Casimir bounds for Fe₈ as a sulfide-bridged trigonal prism with both ends capped

Sites 1, 4, 7, 8 are Fe³⁺ (s = 5/2); sites 2, 3, 5, 6 are Fe²⁺ (s = 2). H = Σ J Sᵢ·Sⱼ over 15 bonds (model values, cm⁻¹):
J = 300 on 1–4, 7–8
J = 250 on 2–4, 4–7, 6–7
J = 150 on 1–2, 1–3, 2–3, 3–4, 5–6, 5–7, 5–8, 6–8
J = 100 on 2–5, 3–6
Bound E₀, the lowest of its 810,000 energies, by splitting H into solvable pieces.

Bounds are rounded outwards (lower ones down, upper ones up). Gaps, the slack and its shares come from the printed numbers.

If H is a sum of pieces, E₀ is at least the sum of their lowest eigenvalues. S(A) sums the spins on the sites A, so S(A)² = Σ s(s+1) + 2Σ Sᵢ·Sⱼ. Two such spins of sizes a and b, coupled to c (written a ⊗ b → c), have S(A)·S(B) = [c(c+1) − a(a+1) − b(b+1)]/2. Images are under (1 8)(2 6)(3 5)(4 7).

Minimizing each bond, E₀ ≥ −6×150×2×(5/2 + 1) − 2×300×(5/2)×(5/2 + 1) − 2×150×2×(2 + 1) − 2×250×2×(5/2 + 1) − 2×100×2×(2 + 1) − 250×(5/2)×(5/2 + 1) = −20237.5. That would need S₄·S(1,2,3,7) = −2×8.75 − 2×7 = −31.5, below its minimum −25.

A star is a site with some of its neighbours. A linear program shares the couplings among stars:
  125 S₄·S(1,2,3,7) ≥ −125×(5/2)×(9 + 1) = −3125; likewise S₇·S(4,5,6,8)
  100 S₁·S(2,3,4) ≥ −100×(5/2)×(13/2 + 1) = −1875; likewise S₈·S(5,6,7)
  100 S₂·S(3,4,5) ≥ −100×2×(13/2 + 1) = −1500; likewise S₆·S(3,5,7)
  25 S₄·S(1,2,3) ≥ −25×(5/2)×(13/2 + 1) = −468.75; likewise S₇·S(5,6,8)
  50 S₁·S(3,4) ≥ −50×(5/2)×(9/2 + 1) = −687.5; likewise S₈·S(5,7)
  50 S₂·S(1,3) ≥ −50×2×(9/2 + 1) = −550; likewise S₆·S(5,8)
Pairs in several pieces get their full J: 100 + 50 = 150 on 1–2, 1–3, 2–3; 125 + 100 + 50 + 25 = 300 on 1–4; 125 + 100 + 25 = 250 on 2–4; 125 + 25 = 150 on 3–4; 2×125 = 250 on 4–7 (and pairs equivalent by symmetry). So E₀ ≥ −2×3125 − 2×1875 − 2×1500 − 2×468.75 − 2×687.5 − 2×550 = −16412.5. No weights do better: ⟨Sᵢ·Sⱼ⟩ = −5 on 1–2, 1–3, 2–4, 3–4, 5–7, 5–8, 6–7, 6–8; −8.75 on 1–4, 7–8; −6 on 2–3, 5–6; −4 on 2–5, 3–6; −6.25 on 4–7 obeys all such inequalities at this energy. But it makes S(1,2,3,4)² = 29.5 + 2×(−4×5 − 8.75 − 6) = −40, below its minimum 0.

Adding triangles and tetrahedra:
  75 S(1,2,3,4)² ≥ 0; likewise S(5,6,7,8)²
  100 S₂·S(4,5) ≥ −100×2×(9/2 + 1) = −1100; likewise S₆·S(3,7)
  125 S₄·S(1,7) ≥ −125×(5/2)×(5 + 1) = −1875; likewise S₇·S(4,8)
  25 S₁·S₄ ≥ −25×(5/2)×(5/2 + 1) = −218.75; likewise S₇·S₈
Pairs in several pieces get their full J: 150 + 125 + 25 = 300 on 1–4; 150 + 100 = 250 on 2–4; 2×125 = 250 on 4–7 (and pairs equivalent by symmetry). Subtract the squares' s(s+1) terms, 300×8.75 + 300×6 = 4425. So E₀ ≥ −2×1100 − 2×1875 − 2×218.75 − 4425 = −10812.5. Bicliques such as S(1,2)·S(3,4) gain nothing.

S(A)², S(B)² and S(A)·S(B) commute, so mixed pieces are solvable too, bonded or not:
  67 S₄·S(1,2,3,7) + 14 S(1,2,3,7)² is least at 5/2 ⊗ 5 → 5/2: 67×(−15) + 14×30 = −585 [2 images]
  −30 S₄·S(3,5,6,8) + 10 S(3,5,6,8)² is least at 5/2 ⊗ 7/2 → 6: −30×8.75 + 10×15.75 = −105 [2 images]
  89 S(1,4)·S(2,3) + 81 S(1,4)² + 20.5 S(2,3)² is least at 0 ⊗ 0 → 0: 89×0 + 81×0 + 20.5×0 = 0 [2 images]
  61 S₂·S(3,4,5) + 11 S(3,4,5)² is least at 2 ⊗ 11/2 → 7/2: 61×(−13) + 11×35.75 = −399.75 [2 images]
  −20 S₃·S(5,7,8) + 6.5 S(5,7,8)² is least at 2 ⊗ 3 → 5: −20×6 + 6.5×12 = −42 [2 images]
  33 S₄·S(1,2,7) + 6.5 S(1,2,7)² is least at 5/2 ⊗ 6 → 7/2: 33×(−17.5) + 6.5×42 = −304.5 [2 images]
  25 S₄·S(1,7) − 5.5 S(1,7)² is least at 5/2 ⊗ 5 → 5/2: 25×(−15) − 5.5×30 = −540 [2 images]
  −11 S₄·S(3,6) + 9.5 S(3,6)² is least at 5/2 ⊗ 1 → 7/2: −11×2.5 + 9.5×2 = −8.5 [2 images]
  −44 S₃·S₅ ≥ −44×2×2 = −176
Pairs in several pieces get their full J: 89 + 28 + 20 + 13 = 150 on 1–2, 1–3; 162 + 67 + 33 + 25 + 13 = 300 on 1–4; 20 − 20 = 0 on 1–5; 28 + 13 − 11 − 30 = 0 on 1–7, 2–7; 61 + 41 + 28 + 20 = 150 on 2–3; 89 + 67 + 61 + 33 = 250 on 2–4; 61 + 20 + 19 = 100 on 2–5; 89 + 67 + 22 + 13 − 11 − 30 = 150 on 3–4; 2×22 + 2×20 − 2×20 − 44 = 0 on 3–5; 28 + 22 − 20 − 30 = 0 on 3–7; 2×67 + 2×33 + 2×25 = 250 on 4–7 (and pairs equivalent by symmetry). Subtract the squares' s(s+1) terms, 452×8.75 + 306×6 = 5791. So E₀ ≥ −2×585 − 2×105 − 2×399.75 − 2×42 − 2×304.5 − 2×540 − 2×8.5 − 176 − 5791 = −9936.5.

Any state's mean energy bounds E₀ from above. A collinear state with 3, 4, 5, 8 down frustrates 1–2, 3–4, 5–8, 6–7 and gives −2×1875 − 1562.5 − 1250 − 3×750 − 2×600 − 2×400 + 3×750 + 1250 = −7312.5. In a coupled state Sᵢ acts as gᵢS(A) (projection theorem), with g = 1 at first. Joining A to B adds the energy K times the product S(A)·S(B), where K = Σ J gᵢgⱼ over the bonds between them:
  Align S(1,2) to 9/2: g = 4/9 for s = 2 and 5/9 for s = 5/2, inner bonds 150×5 = 750.
  Align S(3,5) to 4: g = 1/2.
  Align S(4,8) to 5: g = 1/2.
  S(3,5) with S₆, 4 ⊗ 2 → 2: product (6 − 20 − 6)/2 = −10, K = 100×(1/2) + 150×(1/2) = 125, energy −1250; g scales by (20 − 10)/6 = 5/3 and −2/3.
  S(1,2) with S(3,5,6), 9/2 ⊗ 2 → 5/2: product (8.75 − 24.75 − 6)/2 = −11, K = 150×(5/9)×(5/6) + 150×(4/9)×(5/6) + 100×(4/9)×(5/6) = 4375/27, energy −48125/27; g scales by (24.75 − 11)/8.75 = 11/7 and −4/7.
  S(4,8) with S₇, 5 ⊗ 5/2 → 5/2: product (8.75 − 30 − 8.75)/2 = −15, K = 250×(1/2) + 300×(1/2) = 275, energy −4125; g scales by (30 − 15)/8.75 = 12/7 and −5/7.
  S(1,2,3,5,6) with S(4,7,8), 5/2 ⊗ 5/2 → 0: product (0 − 8.75 − 8.75)/2 = −8.75, K = 300×(6/7)×(55/63) + 250×(44/63)×(6/7) + 2×150×(−10/21)×(6/7) + 150×(−5/7)×(−10/21) + 250×(−5/7)×(8/21) + 150×(8/21)×(6/7) = 13900/49, energy −17375/7.
So E₀ ≤ 750 − 1250 − 48125/27 − 4125 − 17375/7 < −8889.5, with S = 0.

method | certified E₀ | relative gap to −9317.2
15 bonds | ≥ −20237.5 | 117%
+ 74 stars | ≥ −16412.5 | 76%
+ 10 triangles and tetrahedra | ≥ −10812.5 | 16%
+ 9 bicliques | ≥ −10812.5 | 16%
17 pieces as above | ≥ −9936.5 | 6.6%
best mixed pieces found (0.2 s) | ≥ −9905.0 | 6.3%
SDP, ⟨O†O⟩ ≥ 0 for O linear in the spins (16 moments, <0.1 s) | ≥ −10883.5 | 17%
SDP, O quadratic (230 moments, 0.2 s) | ≥ −9393.6 | 0.82%
collinear | ≤ −7312.5 | 22%
coupled | ≤ −8889.5 | 4.6%
matrix-product state (80 multiplets kept, S = 0, 1 s) | ≤ −9317.2 | 0

Uncertified ⟨Sᵢ·Sⱼ⟩, averaged over images, in the matrix-product state (coupled state in brackets): 2.90 (1.07) on 1–2, −2.15 (−0.76) on 1–3, −7.77 (−7.02) on 1–4, −4.76 (−4.54) on 2–3, −3.03 (−1.43) on 2–4, −4.07 (−4.54) on 2–5, 1.46 (0.30) on 3–4, −6.24 (−7.50) on 4–7. The last split's slack, −9317.2 + 9936.5 = 619.3, divides among its pieces by how far their means in that state (from unrounded correlations) exceed their minima:
piece | mean | minimum | share with images
89 S(1,4)·S(2,3) + 81 S(1,4)² + 20.5 S(2,3)² | 136 | 0 | 44%
25 S₄·S(1,7) − 5.5 S(1,7)² | −506 | −540 | 11%
67 S₄·S(1,2,3,7) + 14 S(1,2,3,7)² | −552 | −585 | 11%
−30 S₄·S(3,5,6,8) + 10 S(3,5,6,8)² | −76 | −105 | 9%
61 S₂·S(3,4,5) + 11 S(3,4,5)² | −377 | −399.75 | 7%
33 S₄·S(1,2,7) + 6.5 S(1,2,7)² | −286 | −304.5 | 6%
−11 S₄·S(3,6) + 9.5 S(3,6)² | 8 | −8.5 | 5%
−20 S₃·S(5,7,8) + 6.5 S(5,7,8)² | −28 | −42 | 5%
−44 S₃·S₅ | −163 | −176 | 2%